Raising a lower bound a few operators at a time: 6 electrons in 6 orbitals of dimethylsilane with its Si–C3 bond stretched to 2.95 Å

Dimethylsilane (C₂H₈Si, SMILES C[SiH2]C, with its heavy atoms numbered from the left), with its Si–C3 bond stretched from 1.90 to 2.95 Å. Bond lengths in Å: Si–H8 1.47; C3–H9 1.09. We keep 6 electrons in 6 atom-centred combinations of RHF/cc-pVDZ orbitals, and freeze the other 28. They are 1 = sp(C3→H9), 2 = s(H9), 3 = sp(Si→H8), 4 = s(H8), 5 = sp(Si→C3), 6 = sp(C3→Si).

Let a_p and b_p remove an up and a down electron from orbital p, and E_pq = a_p†a_q + b_p†b_q. Then H = Σ h_pq E_pq + ½ Σ (pq|rs) (E_pq E_rs − δ_qr E_ps) is defined by these rounded integrals, with h_pq = h_qp and (pq|rs) = (qp|rs) = (rs|pq). Any others are set to zero. That can drop small repulsion integrals, apart from their mean field, which we add to h. With that and the rounding, this H is only a model of the active space. Energies are in millihartree.
h11 = −2017, h22 = −1647, h33 = −1494, h44 = −1580, h55 = −1563, h66 = −1926, h12 = −418, h13 = 8, h15 = −5, h16 = −107, h23 = 1, h24 = −1, h25 = −16, h26 = −11, h34 = −322, h35 = −124, h36 = 9, h45 = 4, h46 = −2, h56 = −79
(11|11) = 795, (11|22) = 497, (11|33) = 163, (11|44) = 137, (11|55) = 221, (11|66) = 564, (22|22) = 801, (22|33) = 138, (22|44) = 115, (22|55) = 178, (22|66) = 350, (33|33) = 477, (33|44) = 398, (33|55) = 356, (33|66) = 192, (44|44) = 775, (44|55) = 265, (44|66) = 158, (55|55) = 428, (55|66) = 266, (66|66) = 603
(12|12) = 16, (16|16) = 54, (26|26) = 7, (34|34) = 15, (35|35) = 36, (45|45) = 5, (56|56) = 8
(11|12) = 6, (11|13) = 4, (11|14) = −5, (11|15) = 5, (11|16) = 15, (11|25) = −3, (11|34) = −4, (11|35) = 7, (11|36) = −4, (11|45) = 5, (11|56) = −17, (22|12) = 28, (22|13) = 2, (22|14) = −2, (22|15) = 5, (22|16) = 7, (22|24) = −3, (22|25) = −8, (22|26) = −28, (22|34) = −5, (22|36) = −4, (22|45) = 5, (22|56) = −2, (33|13) = 2, (33|15) = −3, (33|16) = 5, (33|26) = 6, (33|34) = 26, (33|35) = 18, (33|45) = −5, (33|46) = −2, (33|56) = −8, (44|12) = −2, (44|14) = 2, (44|15) = −3, (44|16) = 2, (44|26) = 5, (44|34) = 22, (44|35) = 11, (44|45) = −22, (44|46) = −4, (44|56) = −7, (55|12) = −2, (55|15) = −2, (55|16) = 12, (55|26) = 8, (55|34) = −4, (55|35) = 24, (55|36) = −3, (55|45) = 7, (55|56) = 8, (66|12) = −14, (66|14) = −2, (66|16) = 24, (66|26) = 15, (66|34) = −4, (66|35) = 12, (66|36) = −4, (66|45) = 5, (66|56) = −3
(12|16) = 3, (12|26) = −4, (15|16) = −5, (16|35) = −3, (16|56) = 2, (34|35) = 2, (34|45) = −3, (35|36) = −4, (35|45) = −3, (35|56) = 2

E₀ is the lowest energy of this finite-basis H for 6 electrons with total spin 0. ⟨H⟩ is linear in the moments γ_pq = ⟨E_pq⟩ and Γ(pq|rs) = ⟨E_pq E_rs⟩ − δ_qr γ_ps, the spin-free one- and two-electron reduced density matrices (RDMs). As H is real, we can take the state to be real, with γ_pq = γ_qp and Γ(pq|rs) = Γ(rs|pq) = Γ(qp|sr). Minimizing ⟨H⟩ over all values of the moments that meet a chosen set of necessary conditions is a semidefinite program, and gives a lower bound (the variational 2-RDM method, or bootstrap).

Our operators are the excitations E_pq, the triplet excitations M_pq = √6 b_p†a_q, the singlet pairs S_pq = b_q a_p + b_p a_q, the triplet pairs T_pq = √6 a_q a_p, the hole pairs S† and T†, and c_p = √2 a_p and c†. The square roots only clear fractions. Averaging a state over all directions of its spin leaves γ and Γ unchanged, so we always do so, for trial states too. Then γ and Γ determine the averages of our operators' products. Normal ordering gives
⟨M_pq†M_rs⟩ = 3δ_pr γ_qs − Γ(qp|rs) − 2Γ(qs|rp)
⟨S_pq†S_rs⟩ = Γ(pr|qs) + Γ(ps|qr)
For holes, add 2δ_pq w_rs + 2δ_rs w_pq − δ_ps w_rq − δ_rq w_ps to each Γ(pq|rs), where w = δ − γ.

The N-representability conditions that we impose are:
- Sum rules, two for the number of electrons and one for the total spin: Σ γ_pp = 6, Σ_r Γ(pq|rr) = 5γ_pq and Σ_r Γ(pr|rq) = −γ_pq.
- Box bounds: 0 ≤ γ_pp ≤ 2, 0 ≤ Γ(pp|qq) ≤ 4, and any other γ is within ±1 and Γ within ±2.
- ⟨A†A⟩ ≥ 0 for each single operator A above.
- The square O†O has ⟨O†O⟩ ≥ 0 for every real combination O of the operators in a chosen basis, so that their moment matrix ⟨A†B⟩ is positive semidefinite. It has a block for each type of operator, and the constant 1 counts as type E. Complete blocks give the P (S, T), Q (S†, T†) and G (E, M) conditions.

This H is small enough to diagonalize, so we do that first. To make a trial state, we take the main kets of the exact lowest state, and optimize and round their amplitudes. This trial state, which we don't normalize, gives an upper bound. In its kets, pq creates the singlet pair a_p†b_q† + a_q†b_p†, and pp creates a_p†b_p†.
ψ = 50|12 34 56⟩ + 48|12 44 56⟩ + 47|11 34 56⟩ + 45|11 44 56⟩ + 36|22 34 56⟩ + 35|12 33 56⟩ + 34|11 33 56⟩ + 34|12 34 66⟩ + 34|22 44 56⟩ + 32|12 44 66⟩ + 30|11 34 66⟩ + 28|11 44 66⟩ + 28|22 34 66⟩ + 26|12 33 66⟩ + 26|22 33 56⟩ + 26|22 44 66⟩ + 25|11 34 55⟩ + 25|11 44 55⟩ + 23|12 34 55⟩ + 23|12 44 55⟩ + 22|11 33 66⟩ + 21|22 33 66⟩ + 17|11 33 55⟩ + 16|12 33 55⟩ + 14|22 34 55⟩ + 14|22 44 55⟩ + 10|22 33 55⟩ − 6|11 33 46⟩ − 6|12 33 46⟩ − 6|12 46 55⟩ + 5|11 36 44⟩ − 5|11 46 55⟩ + 5|12 36 44⟩ − 5|22 33 46⟩ − 5|22 46 55⟩ + 4|22 36 44⟩ − 3|11 36 55⟩ + 3|11 45 66⟩ − 3|12 36 55⟩ + 3|12 45 66⟩ + 3|22 45 66⟩ − 2|11 25 34⟩ − 2|11 25 44⟩ − 2|11 33 45⟩ − 2|12 33 45⟩ + 2|16 25 34⟩ + 2|16 25 44⟩ − 2|22 36 55⟩ − 2|25 34 66⟩ − 2|25 44 66⟩ + |12 35 44⟩ + |12 35 66⟩
Its energy is U ≈ −7612.614, and its correlation energy, counted from the determinant of its most occupied natural orbitals, is 59. The orbitals hold 1.11, 0.89, 0.89, 1.11, 0.91 and 1.09 electrons. By the gap we mean U minus the lower bound, and by a gain or loss a rise or fall of the lower bound. We also solve with complete blocks beforehand, and use that bound and E₀ to judge our progress and decide when to stop.

We start with these operators in the basis:
Complete blocks: E, S, T
The bound is then −7630.69.

At each step we look for single operators or small groups that would rule out the current minimizer, and shortlist them, mainly by cheap estimates that use ψ. We try each candidate by solving again, and keep the one that raises the bound most per operator. Those that we show or work through are picked afterwards: the winner, and a sample that favours large gains and violations. Choices are made before rounding, and ties or very near ties are broken arbitrarily. Gains, losses and computed bounds follow from the rounded gaps, so a very small gain or loss shows as zero. Moments, matrix entries, weights and other diagnostics are each rounded from unrounded values, so they can disagree in the last digits, or show as zero when small. Numbers are computed in floating point unless they are called proved. Proved bounds are rounded outwards, and the windows between them come from the printed numbers, as do percentages. By the minimizer we mean the optimal moments, taken near their analytic centre if they aren't unique.

The dual solution is a certificate: it writes ⟨H⟩ as the bound plus nonnegative terms, such as weighted squares. A term's slack is its value in ψ, so the slacks add up to the gap and show where the bound, or ψ, falls short. In a tight certificate, an operator's square can therefore have a large weight only if the operator nearly annihilates ψ. A certificate's split into squares isn't unique, so squares that we quote in different places can come from different splits.

Step 1. The gap is 18.08. We try 12 candidates, and show 8.
Slack in each block or other part of the certificate, leaving out any that rounds to zero: E 11.7, S 5.0, T 1.4.
(a) The minimizer has Γ(11|22) = 0.62 (0.58 in ψ) and Γ(11|12) = 0.542 (0.551 in ψ; coefficient 12 in ⟨H⟩, counting every term with this moment). For A = M12, B = M11 and C = M65,
⟨A†A⟩ = 3γ22 − 2Γ(11|22) − Γ(12|21) = 0.852
⟨A†B⟩ = 3γ12 − 3Γ(11|12) = 1.286, ⟨B†B⟩ = 3γ11 − 3Γ(11|11) = 1.83
⟨A†C⟩ = −Γ(12|56) − 2Γ(16|52) = −0.12, ⟨B†C⟩ = −Γ(11|56) − 2Γ(15|61) = −0.04, ⟨C†C⟩ = 3γ55 − 2Γ(55|66) − Γ(56|65) = 0.48
So O = A − 0.7B + 0.2C has ⟨O†O⟩ = −0.069, against 0.023 in ψ.
Adding M11, M12 and M65 gains 2.69.
(b) The minimizer has Γ(44|44) = 0.499 (0.532 in ψ). For A = S44† and B = S34†,
⟨A†A⟩ = 4 − 4γ44 + 2Γ(44|44) = 0.529
⟨A†B⟩ = −2γ34 + 2Γ(34|44) = −0.828, ⟨B†B⟩ = 2 − γ33 − γ44 + Γ(33|44) + Γ(34|43) = 1.235
So O = A + 0.7B has ⟨O†O⟩ = −0.025, against 0.0026 in ψ.
Adding S34† and S44† gains 1.16.
(c) The minimizer has Γ(12|12) = 0.358 (0.41 in ψ; coefficient 16 in ⟨H⟩), Γ(11|22) = 0.615 (0.58 in ψ), Γ(12|21) = 0.613 (0.58 in ψ; coefficient 16 in ⟨H⟩), γ11 = 1.102, γ12 = 0.970, γ22 = 0.899, Γ(11|11) = 0.493 and Γ(11|12) = 0.542. For O = M11 − M12 + 0.4 M21,
⟨O†O⟩ = [3γ11 − 3Γ(11|11)] + [3γ22 − 2Γ(11|22) − Γ(12|21)] + 0.16[3γ11 − 2Γ(11|22) − Γ(12|21)] − 2[3γ12 − 3Γ(11|12)] − 2.4Γ(11|12) + 2.4Γ(12|12) = 1.827 + 0.854 + 0.234 − 2.568 − 1.301 + 0.859 = −0.095, against 0.031 in ψ.
Adding M11, M12 and M21 gains 2.89.
Gains from other candidates: M11 and M12 → 1.74; M12, M21 and M22 → 2.31; M33 and M34 → 0.95; S33†, S34† and S44† → 1.77; S55†, S56† and S66† → 0.61.
We keep M11, M12 and M21. The operator M11 + 0.9 M21 puts an electron into the bonding combination of sp(C3→H9) and s(H9), φ1 + 0.9φ2 (where φ_p is orbital p), which already holds 1.98 electrons. So its square averages to only 0.041 in ψ, against 1.7 for M11 alone. The new certificate has M11 in the square of M11 − 0.79 M12 + 0.47 M21, with weight 63, and its cross terms with M11 supply −301 of the coefficient −836 of γ12 in ⟨H⟩.

Step 2. The gap is 15.19. We try 30 candidates, and show 9.
(a) The minimizer has Γ(56|56) = 0.210 (0.239 in ψ; coefficient 8 in ⟨H⟩) and Γ(15|62) = −0.47 (−0.40 in ψ; coefficient 0 in ⟨H⟩). For A = M55, B = M56, C = M65 and D = M12,
⟨A†A⟩ = 3γ55 − 3Γ(55|55) = 2.195
⟨A†B⟩ = 3γ56 − 3Γ(55|56) = 1.549, ⟨B†B⟩ = 3γ66 − 2Γ(55|66) − Γ(56|65) = 1.10
⟨A†C⟩ = −3Γ(55|56) = −0.977, ⟨B†C⟩ = −3Γ(56|56) = −0.629, ⟨C†C⟩ = 3γ55 − 2Γ(55|66) − Γ(56|65) = 0.48
⟨A†D⟩ = −Γ(12|55) − 2Γ(15|52) = 0.03, ⟨B†D⟩ = −Γ(12|65) − 2Γ(15|62) = 0.15, ⟨C†D⟩ = −Γ(12|56) − 2Γ(16|52) = −0.17, ⟨D†D⟩ = 3γ22 − 2Γ(11|22) − Γ(12|21) = 0.91
So O = A − 0.9B + 0.8C + 0.3D has ⟨O†O⟩ = −0.12, against 0.086 in ψ.
Adding M55, M56 and M65 gains 1.90, and separately they gain 0.64, 1.70 and 0.89.
(b) The minimizer has Γ(15|62) = −0.47 (−0.40 in ψ; coefficient 0 in ⟨H⟩) and Γ(11|22) = 0.594 (0.578 in ψ). For A = M12, B = M11 and C = M56,
⟨A†A⟩ = 3γ22 − 2Γ(11|22) − Γ(12|21) = 0.913
⟨A†B⟩ = 3γ12 − 3Γ(11|12) = 1.272, ⟨B†B⟩ = 3γ11 − 3Γ(11|11) = 1.781
⟨A†C⟩ = −Γ(12|65) − 2Γ(15|62) = 0.152, ⟨B†C⟩ = −Γ(11|56) − 2Γ(15|61) = −0.05, ⟨C†C⟩ = 3γ66 − 2Γ(55|66) − Γ(56|65) = 1.10
So O = A − 0.7B − 0.2C has ⟨O†O⟩ = −0.026, against 0.044 in ψ.
Adding M56 gains 1.70.
Gains from other candidates: M22 → 0.02; M22, M55 and M56 → 1.81; M55 and M56 → 1.78; M56 and M66 → 1.87; M65 → 0.89; M66 → 0.45; S34† and S44† → 1.15.
We keep M56, which moves an electron from sp(C3→Si) to sp(Si→C3) and flips its spin.

In tables, O combines the new operators, and perhaps some already in the basis, so that its square has a negative average at the minimizer.

Step 3. The gap is 13.49. We try 32 candidates, and show 7.
Terms with most slack, taking at most one from each block: the square of E44 + 0.66 E33 + 0.31 E55 − 2.2 + … with weight 306 has 2.4; the square of S34 − 0.74 S33 − 0.69 S55 − 0.66 S44 + … with weight 23 has 1.2; the square of M11 − 0.81 M12 + 0.44 M21 + 0.08 M56 with weight 78 has 0.5.
The off-diagonal moments that lower the minimizer's energy most, relative to ψ, are γ16 = 0.044 (0.014 in ψ; coefficient −214 in ⟨H⟩), γ35 = 0.116 (0.099 in ψ; coefficient −248 in ⟨H⟩), Γ(16|16) = −0.06 (0.00 in ψ; coefficient 54 in ⟨H⟩) and Γ(35|35) = −0.019 (0.006 in ψ; coefficient 36 in ⟨H⟩).
The minimizer has Γ(55|56) = 0.323 (0.349 in ψ; coefficient 16 in ⟨H⟩) and Γ(16|52) = −0.413 (−0.432 in ψ; coefficient 0 in ⟨H⟩). For A = M56, B = M21, C = M55 and D = M11,
⟨A†A⟩ = 3γ66 − 2Γ(55|66) − Γ(56|65) = 1.093
⟨A†B⟩ = −Γ(12|56) − 2Γ(16|52) = −0.066, ⟨B†B⟩ = 3γ11 − 2Γ(11|22) − Γ(12|21) = 1.543
⟨A†C⟩ = 3γ56 − 3Γ(55|56) = 1.549, ⟨B†C⟩ = −Γ(12|55) − 2Γ(15|52) = 0.006, ⟨C†C⟩ = 3γ55 − 3Γ(55|55) = 2.199
⟨A†D⟩ = −Γ(11|56) − 2Γ(15|61) = −0.016, ⟨B†D⟩ = −3Γ(11|12) = −1.639, ⟨C†D⟩ = −Γ(11|55) − 2Γ(15|51) = −0.082, ⟨D†D⟩ = 3γ11 − 3Γ(11|11) = 1.761
So O = A + 0.7B − 0.7C + 0.66D has ⟨O†O⟩ = −0.033, against 0.027 in ψ.
Adding M55 gains 0.08.
Other candidates:
add | O | ⟨O†O⟩ | in ψ | gain
M33, M34, M43 | M33 − 0.7 M34 + 0.6 M43 | −0.11 | 0.025 | 3.30
M34, M43, M44 | M44 − 0.9 M43 + 0.5 M34 | −0.086 | 0.050 | 1.57
M66 | M21 + 0.9 M11 + 0.5 M56 + 0.3 M66 | −0.011 | 0.018 | 0.17
S33†, S34†, S44† | S34† + 0.9 S44† + 0.5 S33† | −0.070 | 0.022 | 1.86
S34†, S44† | S44† + 0.7 S34† | −0.028 | 0.0026 | 1.28
T34†, T45† | T34† − 0.1 T45† | −0.022 | 0.0017 | 0.42
We keep M33, M34 and M43. The operator M33 − 0.9 M34 takes an electron from the antibonding combination of sp(Si→H8) and s(H8), φ3 − 0.9φ4, which holds only 0.02 electrons. So its square averages to only 0.050 in ψ, against 1.7 for M33 alone. The new certificate has M33 in the square of M33 + 0.63 M43 − 0.58 M34 + …, with weight 62, and its cross terms with M33 supply −218 of the coefficient −644 of γ34 in ⟨H⟩.

Step 4. The gap is 10.19. We try 30 candidates, and show 9.
(a) The minimizer has Γ(35|64) = −0.404 (−0.425 in ψ; coefficient 0 in ⟨H⟩) and Γ(35|63) = −0.359 (−0.378 in ψ; coefficient −8 in ⟨H⟩). For A = M43, B = M33, C = M65 and D = M56,
⟨A†A⟩ = 3γ33 − 2Γ(33|44) − Γ(34|43) = 0.886
⟨A†B⟩ = −3Γ(33|34) = −1.238, ⟨B†B⟩ = 3γ33 − 3Γ(33|33) = 1.753
⟨A†C⟩ = −Γ(34|65) − 2Γ(35|64) = −0.065, ⟨B†C⟩ = −Γ(33|56) − 2Γ(35|63) = −0.037, ⟨C†C⟩ = 3γ55 − 2Γ(55|66) − Γ(56|65) = 0.477
⟨A†D⟩ = −Γ(34|56) − 2Γ(36|54) = 0.038, ⟨B†D⟩ = −Γ(33|56) − 2Γ(35|63) = −0.037, ⟨C†D⟩ = −3Γ(56|56) = −0.622, ⟨D†D⟩ = 3γ66 − 2Γ(55|66) − Γ(56|65) = 1.08
So O = A + 0.7B + 0.6C + 0.3D has ⟨O†O⟩ = −0.045, against 0.038 in ψ.
Adding M65 gains 0.41.
(b) The minimizer has Γ(56|56) = 0.207 (0.239 in ψ; coefficient 8 in ⟨H⟩) and Γ(56|66) = 0.491 (0.507 in ψ; coefficient −6 in ⟨H⟩). For A = M65, B = M66 and C = M56,
⟨A†A⟩ = 3γ55 − 2Γ(55|66) − Γ(56|65) = 0.477
⟨A†B⟩ = 3γ56 − 3Γ(56|66) = 1.057, ⟨B†B⟩ = 3γ66 − 3Γ(66|66) = 2.24
⟨A†C⟩ = −3Γ(56|56) = −0.622, ⟨B†C⟩ = −3Γ(56|66) = −1.47, ⟨C†C⟩ = 3γ66 − 2Γ(55|66) − Γ(56|65) = 1.08
So O = A − 0.7B − 0.4C has ⟨O†O⟩ = −0.058, against 0.033 in ψ.
Adding M65 and M66 gains 0.70, and separately they gain 0.41 and 0.17.
Gains from other candidates: M22 → 0.08; M53, M65 and M66 → 0.89; M54 → 0.02; M55 → 0.24; M55 and M65 → 0.79; M66 → 0.17; S11†, S56† and S66† → 0.78.
We keep M65, which moves an electron from sp(Si→C3) to sp(C3→Si) and flips its spin.

Step 5. The gap is 9.78. We try 30 candidates, and show 10.
Slack by part: E 7.0, M 0.9, S 1.4, T 0.5.
Off the diagonal, the energy is lowered most by γ35 = 0.126 (0.099 in ψ; coefficient −248 in ⟨H⟩), γ16 = 0.046 (0.014 in ψ; coefficient −214 in ⟨H⟩) and Γ(16|16) = −0.05 (0.00 in ψ; coefficient 54 in ⟨H⟩).
add | O | ⟨O†O⟩ | in ψ | gain
M16 | M33 + 0.8 M43 − 0.6 M12 − 0.46 M34 − 0.45 M21 − 0.05 M16 | −0.0034 | 0.015 | 0.03
M22 | M11 + M22 + 0.3 M65 + 0.2 M56 | −0.011 | 0.0089 | 0.05
M45 | M34 − 0.96 M33 − 0.1 M45 | −0.0066 | 0.0071 | 0.31
M53 | M43 + 0.7 M33 + 0.25 M65 + 0.14 M56 + 0.1 M53 | −0.0027 | 0.010 | 0.07
M54 | M43 − 0.73 M12 + 0.7 M33 − 0.57 M21 + 0.07 M54 | −0.0033 | 0.017 | 0.04
M55 | M55 − M56 + 0.7 M65 | −0.063 | 0.024 | 0.38
M66 | M65 − 0.7 M66 − 0.4 M56 | −0.042 | 0.033 | 0.29
S11†, S12†, S56†, S66† | S66† + 0.8 S11† + 0.5 S12† + 0.4 S56† | −0.21 | 0.028 | 1.85
S55†, S56†, S66† | S66† + 0.9 S56† + 0.6 S55† | −0.12 | 0.010 | 0.66
T34†, T35†, T36†, T45† | T34† − 0.5 T45† − 0.2 T35† + 0.12 T36† | −0.0081 | 0.015 | 0.06
We keep S11†, S12†, S56† and S66†. To see why S66† and S56† go together, note that S66†|12 34 55⟩ = −S56†|12 34 56⟩. These kets have amplitudes 23 and 50 in ψ, so they cancel in S66† + 0.46 S56†. Its square averages to 0.0053 in ψ, against 0.34 for S66† alone. The new certificate has S56† in the square of S66† + 0.46 S56† + 0.41 S11† + 0.28 S12†, with weight 26, and its cross terms with S56† supply −48 of the coefficient −158 of γ56 in ⟨H⟩.

Step 6. The gap is 7.93. We try 32 candidates, and show 6.
Terms with most slack: the square of E33 + 0.96 E44 − 0.75 E11 − 1.16 + … with weight 144 has 1.2; the square of S56 − 0.99 S66 − 0.77 S55 − 0.32 S33 + … with weight 17 has 0.5.
(a) The minimizer has Γ(56|56) = 0.223 (0.239 in ψ; coefficient 8 in ⟨H⟩) and Γ(55|56) = 0.337 (0.349 in ψ; coefficient 16 in ⟨H⟩). For A = S56†, B = S66† and C = S55†,
⟨A†A⟩ = 2 − γ55 − γ66 + Γ(55|66) + Γ(56|65) = 1.465
⟨A†B⟩ = −2γ56 + 2Γ(56|66) = −0.697, ⟨B†B⟩ = 4 − 4γ66 + 2Γ(66|66) = 0.333
⟨A†C⟩ = −2γ56 + 2Γ(55|56) = −1.027, ⟨B†C⟩ = 2Γ(56|56) = 0.446, ⟨C†C⟩ = 4 − 4γ55 + 2Γ(55|55) = 0.73
So O = A + 0.9B + 0.8C has ⟨O†O⟩ = −0.054, against 0.016 in ψ.
Adding S55† gains 0.28.
(b) The minimizer has Γ(33|34) = 0.413 (0.418 in ψ; coefficient 52 in ⟨H⟩) and Γ(33|44) = 0.596 (0.588 in ψ). For A = M34, B = M33 and C = M45,
⟨A†A⟩ = 3γ44 − 2Γ(33|44) − Γ(34|43) = 1.589
⟨A†B⟩ = 3γ34 − 3Γ(33|34) = 1.6592, ⟨B†B⟩ = 3γ33 − 3Γ(33|33) = 1.748
⟨A†C⟩ = −3Γ(34|54) = 0.001, ⟨B†C⟩ = −Γ(33|45) − 2Γ(34|53) = −0.172, ⟨C†C⟩ = 3γ55 − 2Γ(44|55) − Γ(45|54) = 1.18
So O = A − 0.96B − 0.14C has ⟨O†O⟩ = −0.0091, against 0.0091 in ψ.
Adding M45 gains 0.38.
Gains from other candidates: M55 → 0.26; S33† and S34† → 0.05; S33†, S34† and S55† → 0.59; S34†, S44† and S55† → 1.08.
We keep M45, which moves an electron from sp(Si→C3) to s(H8) and flips its spin.

Step 7. The gap is 7.55. We try 32 candidates, and show 7.
(a) The minimizer has Γ(56|56) = 0.223 (0.239 in ψ; coefficient 8 in ⟨H⟩) and Γ(55|56) = 0.336 (0.349 in ψ; coefficient 16 in ⟨H⟩). For A = M56, B = M55 and C = M65,
⟨A†A⟩ = 3γ66 − 2Γ(55|66) − Γ(56|65) = 1.077
⟨A†B⟩ = 3γ56 − 3Γ(55|56) = 1.544, ⟨B†B⟩ = 3γ55 − 3Γ(55|55) = 2.196
⟨A†C⟩ = −3Γ(56|56) = −0.668, ⟨B†C⟩ = −3Γ(55|56) = −1.007, ⟨C†C⟩ = 3γ55 − 2Γ(55|66) − Γ(56|65) = 0.51
So O = A − 0.9B − 0.5C has ⟨O†O⟩ = −0.034, against 0.024 in ψ.
Adding M55 gains 0.21.
(b) The minimizer has Γ(45|45) = −0.04 (0.00 in ψ; coefficient 5 in ⟨H⟩) and Γ(35|45) = −0.03 (0.00 in ψ; coefficient −6 in ⟨H⟩). For A = S44†, B = S55†, C = S34† and D = S56†,
⟨A†A⟩ = 4 − 4γ44 + 2Γ(44|44) = 0.59
⟨A†B⟩ = 2Γ(45|45) = −0.087, ⟨B†B⟩ = 4 − 4γ55 + 2Γ(55|55) = 0.73
⟨A†C⟩ = −2γ34 + 2Γ(34|44) = −0.83, ⟨B†C⟩ = 2Γ(35|45) = −0.07, ⟨C†C⟩ = 2 − γ33 − γ44 + Γ(33|44) + Γ(34|43) = 1.16
⟨A†D⟩ = 2Γ(45|46) = 0.02, ⟨B†D⟩ = −2γ56 + 2Γ(55|56) = −1.03, ⟨C†D⟩ = Γ(35|46) + Γ(36|45) = 0.04, ⟨D†D⟩ = 2 − γ55 − γ66 + Γ(55|66) + Γ(56|65) = 1.46
So O = A + B + 0.7C + 0.6D has ⟨O†O⟩ = −0.20, against 0.034 in ψ.
Adding S34†, S44† and S55† gains 0.96, and separately they gain 0.00, 0.00 and 0.30.
Gains from other candidates: M15, M25 and M55 → 0.42; M42 → 0.10; M46 → 0.06; S16† → 0.19; S55† → 0.30.
We keep S34†, S44† and S55†. The operator S34† + 1.1 S44† puts an electron into the bonding combination of sp(Si→H8) and s(H8), φ3 + 1.1φ4, which already holds 1.98 electrons. So its square averages to only 0.052 in ψ, against 1.2 for S34† alone. The new certificate has S34† in the square of S44† + 0.71 S34† + 0.17 S55† + 0.06 S56† + …, with weight 27.

Step 8. The gap is 6.59. We try 31 candidates, and show 8.
Slack by part: E 3.9, M 0.8, S 0.8, S† 0.4, T 0.7.
(a) The minimizer has Γ(33|44) = 0.596 (0.588 in ψ) and Γ(34|35) = 0.067 (0.055 in ψ; coefficient 4 in ⟨H⟩). For A = M34, B = M44 and C = M53,
⟨A†A⟩ = 3γ44 − 2Γ(33|44) − Γ(34|43) = 1.585
⟨A†B⟩ = −3Γ(34|44) = −1.661, ⟨B†B⟩ = 3γ44 − 3Γ(44|44) = 1.758
⟨A†C⟩ = −3Γ(34|35) = −0.201, ⟨B†C⟩ = −2Γ(34|45) − Γ(35|44) = −0.032, ⟨C†C⟩ = 3γ33 − 2Γ(33|55) − Γ(35|53) = 1.51
So O = A + 0.94B + 0.2C has ⟨O†O⟩ = −0.016, against 0.012 in ψ.
Adding M44 and M53 gains 0.53, and separately they gain 0.05 and 0.10.
(b) The minimizer has Γ(55|56) = 0.339 (0.349 in ψ; coefficient 16 in ⟨H⟩) and γ16 = 0.042 (0.014 in ψ; coefficient −214 in ⟨H⟩). For A = S66†, B = S56†, C = S55† and D = S16†,
⟨A†A⟩ = 4 − 4γ66 + 2Γ(66|66) = 0.3323
⟨A†B⟩ = −2γ56 + 2Γ(56|66) = −0.6882, ⟨B†B⟩ = 2 − γ55 − γ66 + Γ(55|66) + Γ(56|65) = 1.4587
⟨A†C⟩ = 2Γ(56|56) = 0.4702, ⟨B†C⟩ = −2γ56 + 2Γ(55|56) = −1.0242, ⟨C†C⟩ = 4 − 4γ55 + 2Γ(55|55) = 0.744
⟨A†D⟩ = −2γ16 + 2Γ(16|66) = −0.045, ⟨B†D⟩ = −γ15 + Γ(15|66) + Γ(16|65) = 0.017, ⟨C†D⟩ = 2Γ(15|65) = −0.025, ⟨D†D⟩ = 2 − γ11 − γ66 + Γ(11|66) + Γ(16|61) = 0.34
So O = A + 0.8B + 0.5C + 0.1D has ⟨O†O⟩ = −0.0038, against 0.0088 in ψ.
Adding S16† gains 0.22.
Gains from other candidates: M22 → 0.07; M22, M44 and M53 → 0.58; M44, M53 and M55 → 0.64; M44 and M54 → 0.52; S24† → 0.09; S24†, S33† and S35† → 0.46.
We keep M44 and M53. The operator M44 + 0.9 M34 puts an electron into the bonding combination of s(H8) and sp(Si→H8), φ4 + 0.9φ3, which already holds 1.98 electrons. So its square averages to only 0.057 in ψ, against 1.7 for M44 alone. The new certificate has M44 in the square of M44 + 0.72 M34 − 0.34 M43 + 0.12 M53 + …, with weight 36.

Step 9. The gap is 6.06. We try 30 candidates.
As a check, we then solve for each operator not yet in block M, with these gains: M13 → 0.03; M14 → 0.02; M15 → 0.02; M16 → 0.01; M22 → 0.05; M23 → 0.02; M24 → 0.02; M25 → 0.04; M26 → 0.01; M31 → 0.12; M32 → 0.10; M35 → 0.01; M36 → 0.02; M41 → 0.10; M42 → 0.11; M46 → 0.02; M51 → 0.05; M52 → 0.07; M54 → 0.03; M55 → 0.11; M61 → 0.04; M62 → 0.03; M63 → 0.03; M64 → 0.01; M66 → 0.13.
And for each not yet in block S†: S13† → 0.05; S14† → 0.03; S15† → 0.04; S16† → 0.19; S22† → 0.10; S23† → 0.04; S24† → 0.06; S25† → 0.10; S26† → 0.14; S33† → 0.08; S35† → 0.09; S36† → 0.03; S45† → 0.05; S46† → 0.05.
The best of these is also the best of our candidates. We keep S16†, which puts a singlet pair into sp(C3→H9) and sp(C3→Si).

With 19 operators added, the bound is −7618.48 and the gap is 5.87. We stop here to keep the program small.

Gains from completing one block: M → 1.19; S† → 0.43; T† → 0.15.
Completing every block, which gives all of P, Q and G, would leave a gap of 4.42. Adding the T1 and T2 conditions as well, ⟨O†O + OO†⟩ ≥ 0 for every cubic O, would leave 2.342.

To see which of the first 8 choices still matter, we take each out of the final basis in turn:
operators | gain when added | loss if removed now
M11, M12, M21 | 2.89 | 4.11
M56 | 1.70 | 0.75
M33, M34, M43 | 3.30 | 3.05
M65 | 0.41 | 0.59
S11†, S12†, S56†, S66† | 1.85 | 1.95
M45 | 0.38 | 0.09
S34†, S44†, S55† | 0.96 | 1.03
M44, M53 | 0.53 | 0.50

The sum-of-squares certificate for the conditions that we chose, rounded to rational numbers and verified in exact arithmetic, proves E₀ ≥ −7618.49. These are some of its main squares:
weight | operator | slack
428 | E44 + 0.61 E33 + 0.41 E55 − 2.01 + … | 0.4
294 | E22 + 0.42 E12 − 0.28 E21 − 1.34 + … | 0.6
272 | E11 − 0.46 E12 + 0.37 E21 − 0.81 + … | 0.5
208 | E33 + 0.48 E43 + 0.44 E55 − 1.44 + … | 0.3
88 | M11 − 0.7 M12 + 0.52 M21 + 0.05 M56 + … | 0.5
42 | M33 − 0.62 M34 + 0.47 M43 + 0.14 M65 + … | 0.2
The sum E33 + E44 counts the electrons in sp(Si→H8) and s(H8) together, and that number fluctuates much less than its parts: its variance is 0.011 in ψ, against 0.40 for E44 alone.

With the trial state, we have proved −7618.49 ≤ E₀ ≤ −7612.61, a window of 5.88, or 10% of ψ's correlation energy. Our earlier diagonalization gave E₀ ≈ −7614.94, so the lower bound is off by 3.55 and the upper by 2.33.